Order of two Bloch levels at T in an orthorhombic lattice with space group Pnma

A particle in the infinite continuum has H = −∇² + V, with

V = 0.8 C₁ + C₂ + 0.5 C₃
C₁ = cos x cos z
C₂ = sin x sin y cos z
C₃ = cos x sin y sin 2z

The coordinates are the phases bᵢ·r of the cell's reciprocal basis, so ∇² = ∂x² + 1.5∂y² + 0.5∂z², with energies in units of ħ²b₁²/2m. Reciprocal vectors G = (h, j, l) have integer entries, and |G|² = h² + 1.5j² + 0.5l².

At Bloch vector k = (0, 1/2, 1/2), sector A is odd under (x, y, z) → (−x + π, y + π, z + π) and (−x, −y, −z). Sector B is even under (−x, −y, −z), and odd under (−x + π, y + π, z + π). Bound their lowest levels, E_A and E_B, and Δ = E_B − E_A.

Bounds are rounded outwards (lower ones down, upper ones up). Percentages and bounds on Δ come from the printed numbers.

Term by term V ≥ −(0.8×1 + 1×1 + 0.5×1) = −2.3, and subdividing the cell proves V ≥ v = −1.44.

Sector A has symmetrized waves of kinetic energy 0.5, 1.5, 1.5, …, of which 23 are needed.

function | kinetic energy t | mean square
f₁ = sin(y/2 + z/2) | 0.5 | 1/2
f₂ = sin x cos(y/2 + z/2) | 1.5 | 1/4
f₃ = cos x sin(y/2 − z/2) | 1.5 | 1/4
f₄ = sin(y/2 − 3z/2) | 1.5 | 1/2
f₅ = cos x sin(y/2 + 3z/2) | 2.5 | 1/4
f₆ = sin x cos(y/2 − 3z/2) | 2.5 | 1/4
f₇ = sin(y/2 + 5z/2) | 3.5 | 1/2
f₈ = cos 2x sin(y/2 + z/2) | 4.5 | 1/4
f₉ = sin 2x cos(y/2 − z/2) | 4.5 | 1/4
f₁₀ = sin x cos(3y/2 − z/2) | 4.5 | 1/4
f₁₁ = cos x sin(y/2 − 5z/2) | 4.5 | 1/4
f₁₂ = sin(3y/2 + 3z/2) | 4.5 | 1/2
f₁₃ = sin 2x cos(y/2 + 3z/2) | 5.5 | 1/4
f₁₄ = cos 2x sin(y/2 − 3z/2) | 5.5 | 1/4
f₁₅ = sin x cos(3y/2 + 3z/2) | 5.5 | 1/4
f₁₆ = cos x sin(3y/2 − 3z/2) | 5.5 | 1/4
f₁₇ = sin(3y/2 − 5z/2) | 6.5 | 1/2
f₁₈ = sin 2x cos(3y/2 + z/2) | 7.5 | 1/4
f₁₉ = cos 2x sin(y/2 + 5z/2) | 7.5 | 1/4
f₂₀ = cos x sin(3y/2 + 5z/2) | 7.5 | 1/4
f₂₁ = cos 2x sin(3y/2 + 3z/2) | 8.5 | 1/4
f₂₂ = sin 2x cos(3y/2 − 3z/2) | 8.5 | 1/4
f₂₃ = cos 2x sin(3y/2 − 5z/2) | 10.5 | 1/4

C₁f₁ = (1/2) f₃ + (1/2) f₅
C₂f₁ = (1/4) f₂ + (1/4) f₆ − (1/4) f₁₀ − (1/4) f₁₅
C₃f₁ = (1/4) f₅ − (1/4) f₁₁ + (1/4) f₁₆ − (1/4) f₂₀
Vf₁ = 0.25 f₂ + 0.4 f₃ + 0.525 f₅ + 0.25 f₆ − 0.25 f₁₀ − 0.125 f₁₁ − 0.25 f₁₅ + 0.125 f₁₆ − 0.125 f₂₀
C₁f₃ = (1/4) f₁ + (1/4) f₄ + (1/4) f₈ + (1/4) f₁₄
C₂f₃ = (1/8) f₉ + (1/8) f₁₃ − (1/8) f₁₈ − (1/8) f₂₂
C₃f₃ = −(1/8) f₄ + (1/8) f₇ − (1/8) f₁₂ − (1/8) f₁₄ + (1/8) f₁₇ + (1/8) f₁₉ − (1/8) f₂₁ + (1/8) f₂₃
Vf₃ = 0.2 f₁ + 0.1375 f₄ + 0.0625 f₇ + 0.2 f₈ + 0.125 f₉ − 0.0625 f₁₂ + 0.125 f₁₃ + 0.1375 f₁₄ + 0.0625 f₁₇ − 0.125 f₁₈ + 0.0625 f₁₉ − 0.0625 f₂₁ − 0.125 f₂₂ + 0.0625 f₂₃

So f₁ has energy θ = 0.5, and squared couplings (after normalization) w₂ = 0.25²/2 = 0.03125, w₃ = 0.4²/2 = 0.08, w₅ = 0.525²/2 = 0.1378125, w₆ = 0.25²/2 = 0.03125, w₁₀ = 0.25²/2 = 0.03125, w₁₁ = 0.125²/2 = 0.0078125, w₁₅ = 0.25²/2 = 0.03125, w₁₆ = 0.125²/2 = 0.0078125 and w₂₀ = 0.125²/2 = 0.0078125. Orthogonal to f₁ and f₃, H ≥ t + v ≥ 1.5 − 1.44 = 0.06. So E = −0.045 is a lower bound if the Schur complement of H − E on f₁ and f₃ is nonnegative. Each other function lowers that by at most the product of its couplings over t + v − E, which leaves 1/2 × [[a, b], [b, c]], with
a = 0.545 − 0.03125/0.105 − 0.1690625/1.105 − 0.0390625/3.105 − 0.0390625/4.105 − 0.0078125/6.105 ≥ 0.071
c = 0.7725 − (121/6400)/0.105 − (1/256)/2.105 − (203/6400)/3.105 − (221/12800)/4.105 − (1/256)/5.105 − (5/512)/6.105 − (5/512)/7.105 − (1/512)/9.105 ≥ 0.5722
b = 0.2
As a > 0 and ac ≥ b², E_A ≥ −0.045. From above, f₁ + u f₃ has energy (0.5 + 0.4 u + 0.75 u²)/(1 + 0.5 u²), and u = −0.37 gives E_A ≤ 0.426.

Sector B starts at t = 0.5, 1.5, 1.5, …, of which 23 are needed.

function | t | mean square
g₁ = cos(y/2 + z/2) | 0.5 | 1/2
g₂ = sin x sin(y/2 + z/2) | 1.5 | 1/4
g₃ = cos x cos(y/2 − z/2) | 1.5 | 1/4
g₄ = cos(y/2 − 3z/2) | 1.5 | 1/2
g₅ = cos x cos(y/2 + 3z/2) | 2.5 | 1/4
g₆ = sin x sin(y/2 − 3z/2) | 2.5 | 1/4
g₇ = cos(y/2 + 5z/2) | 3.5 | 1/2
g₈ = cos 2x cos(y/2 + z/2) | 4.5 | 1/4
g₉ = sin 2x sin(y/2 − z/2) | 4.5 | 1/4
g₁₀ = sin x sin(3y/2 − z/2) | 4.5 | 1/4
g₁₁ = cos x cos(y/2 − 5z/2) | 4.5 | 1/4
g₁₂ = cos(3y/2 + 3z/2) | 4.5 | 1/2
g₁₃ = sin 2x sin(y/2 + 3z/2) | 5.5 | 1/4
g₁₄ = cos 2x cos(y/2 − 3z/2) | 5.5 | 1/4
g₁₅ = sin x sin(3y/2 + 3z/2) | 5.5 | 1/4
g₁₆ = cos x cos(3y/2 − 3z/2) | 5.5 | 1/4
g₁₇ = cos(3y/2 − 5z/2) | 6.5 | 1/2
g₁₈ = sin 2x sin(3y/2 + z/2) | 7.5 | 1/4
g₁₉ = cos 2x cos(y/2 + 5z/2) | 7.5 | 1/4
g₂₀ = cos x cos(3y/2 + 5z/2) | 7.5 | 1/4
g₂₁ = cos 2x cos(3y/2 + 3z/2) | 8.5 | 1/4
g₂₂ = sin 2x sin(3y/2 − 3z/2) | 8.5 | 1/4
g₂₃ = cos 2x cos(3y/2 − 5z/2) | 10.5 | 1/4

C₁g₁ = (1/2) g₃ + (1/2) g₅
C₂g₁ = (1/4) g₂ + (1/4) g₆ + (1/4) g₁₀ + (1/4) g₁₅
C₃g₁ = −(1/4) g₅ + (1/4) g₁₁ + (1/4) g₁₆ − (1/4) g₂₀
Vg₁ = 0.25 g₂ + 0.4 g₃ + 0.275 g₅ + 0.25 g₆ + 0.25 g₁₀ + 0.125 g₁₁ + 0.25 g₁₅ + 0.125 g₁₆ − 0.125 g₂₀
C₁g₃ = (1/4) g₁ + (1/4) g₄ + (1/4) g₈ + (1/4) g₁₄
C₂g₃ = (1/8) g₉ + (1/8) g₁₃ + (1/8) g₁₈ + (1/8) g₂₂
C₃g₃ = (1/8) g₄ − (1/8) g₇ − (1/8) g₁₂ + (1/8) g₁₄ + (1/8) g₁₇ − (1/8) g₁₉ − (1/8) g₂₁ + (1/8) g₂₃
Vg₃ = 0.2 g₁ + 0.2625 g₄ − 0.0625 g₇ + 0.2 g₈ + 0.125 g₉ − 0.0625 g₁₂ + 0.125 g₁₃ + 0.2625 g₁₄ + 0.0625 g₁₇ + 0.125 g₁₈ − 0.0625 g₁₉ − 0.0625 g₂₁ + 0.125 g₂₂ + 0.0625 g₂₃

Here θ = 0.5, and w₂ = 0.25²/2 = 0.03125, w₃ = 0.4²/2 = 0.08, w₅ = 0.275²/2 = 0.0378125, w₆ = 0.25²/2 = 0.03125, w₁₀ = 0.25²/2 = 0.03125, w₁₁ = 0.125²/2 = 0.0078125, w₁₅ = 0.25²/2 = 0.03125, w₁₆ = 0.125²/2 = 0.0078125 and w₂₀ = 0.125²/2 = 0.0078125. Keeping g₁ and g₃, with E = −0.061 below 1.5 − 1.44:
a = 0.561 − 0.03125/0.121 − 0.0690625/1.121 − 0.0390625/3.121 − 0.0390625/4.121 − 0.0078125/6.121 ≥ 0.2178
c = 0.7805 − (441/6400)/0.121 − (1/256)/2.121 − (203/6400)/3.121 − (541/12800)/4.121 − (1/256)/5.121 − (5/512)/6.121 − (5/512)/7.121 − (1/512)/9.121 ≥ 0.1848
b = 0.2
As a > 0 and ac ≥ b², E_B ≥ −0.061. From above, g₁ + u g₃ has energy (0.5 + 0.4 u + 0.75 u²)/(1 + 0.5 u²), and u = −0.37 gives E_B ≤ 0.426.

So far −0.487 ≤ Δ ≤ 0.471, which leaves the order open. Now let P project on a sector's n functions of least kinetic energy, listed above or not. Ritz's upper bound ignores the rest. Schur's lower bound keeps the couplings to them, but lowers V to −1.44 among them. Aronszajn's lowers W = V + 1.44 ≥ 0 to WP(PWP)⁻¹PW, and also bounds the second level, which Temple's inequality needs.

sector | n | Ritz (upper) | Schur | Aronszajn | Temple | (upper − best lower)/splitting | time
A | 1 | 0.50 | −0.17 | −0.08 | no bound | 1762% | 4 ms
A | 4 | 0.40 | 0.18 | 0.21 | 0.02 | 577% | 4 ms
A | 15 | 0.309 | 0.294 | 0.294 | 0.243 | 46% | 6 ms
A | 35 | 0.29764 | 0.29733 | 0.29734 | 0.29472 | 0.91% | 10 ms
A | 77 | 0.2973805 | 0.2973753 | 0.2973754 | 0.2972942 | 0.015% | 21 ms
A | 170 | 0.29737577 | 0.29737575 | 0.29737575 | 0.29737546 | 6.1×10⁻⁵% | 86 ms
B | 1 | 0.50 | −0.14 | −0.07 | no bound | 1732% | 4 ms
B | 4 | 0.39 | 0.27 | 0.28 | 0.11 | 334% | 5 ms
B | 15 | 0.342 | 0.326 | 0.327 | 0.263 | 46% | 9 ms
B | 35 | 0.33048 | 0.33025 | 0.33026 | 0.32781 | 0.67% | 9 ms
B | 77 | 0.3302891 | 0.3302839 | 0.3302839 | 0.3301842 | 0.016% | 23 ms
B | 170 | 0.33028433 | 0.33028431 | 0.33028431 | 0.33028403 | 6.1×10⁻⁵% | 87 ms

Hence 0.03290854 ≤ Δ ≤ 0.03290858, and A is lower. Among all the levels at this k (uncertified), E_A is shared by bands 1 and 2 and E_B is shared by bands 3 and 4.

First-order perturbation theory gives Δ = 0, missing the splitting. Second order gives 0.5 − 0.11125/1 − 0.1690625/2 − 0.0390625/4 − 0.0390625/5 − 0.0078125/7 ≈ 0.2855 for A, which is provably too low, by about 36% of |Δ|. For B it gives 0.5 − 0.11125/1 − 0.0690625/2 − 0.0390625/4 − 0.0390625/5 − 0.0078125/7 ≈ 0.3355, which is provably too high, by about 16% of |Δ|.

Against E_B ≈ 0.33028, at n = 15 the Ritz value, 0.34111, is 0.01083 too high and the Schur bound, 0.32684, is 0.00344 too low. The omitted part of the state has mean kinetic energy 5.9 and mean potential −0.2 (uncertified), where the bound assumes −1.44. Giving every omitted function the least of their kinetic energies, 5.5, makes the Schur bound 0.32503, which multiplies its error by 1.5. Using the floor −2.3 instead makes the Schur bound 0.32294, which multiplies its error by 2.1.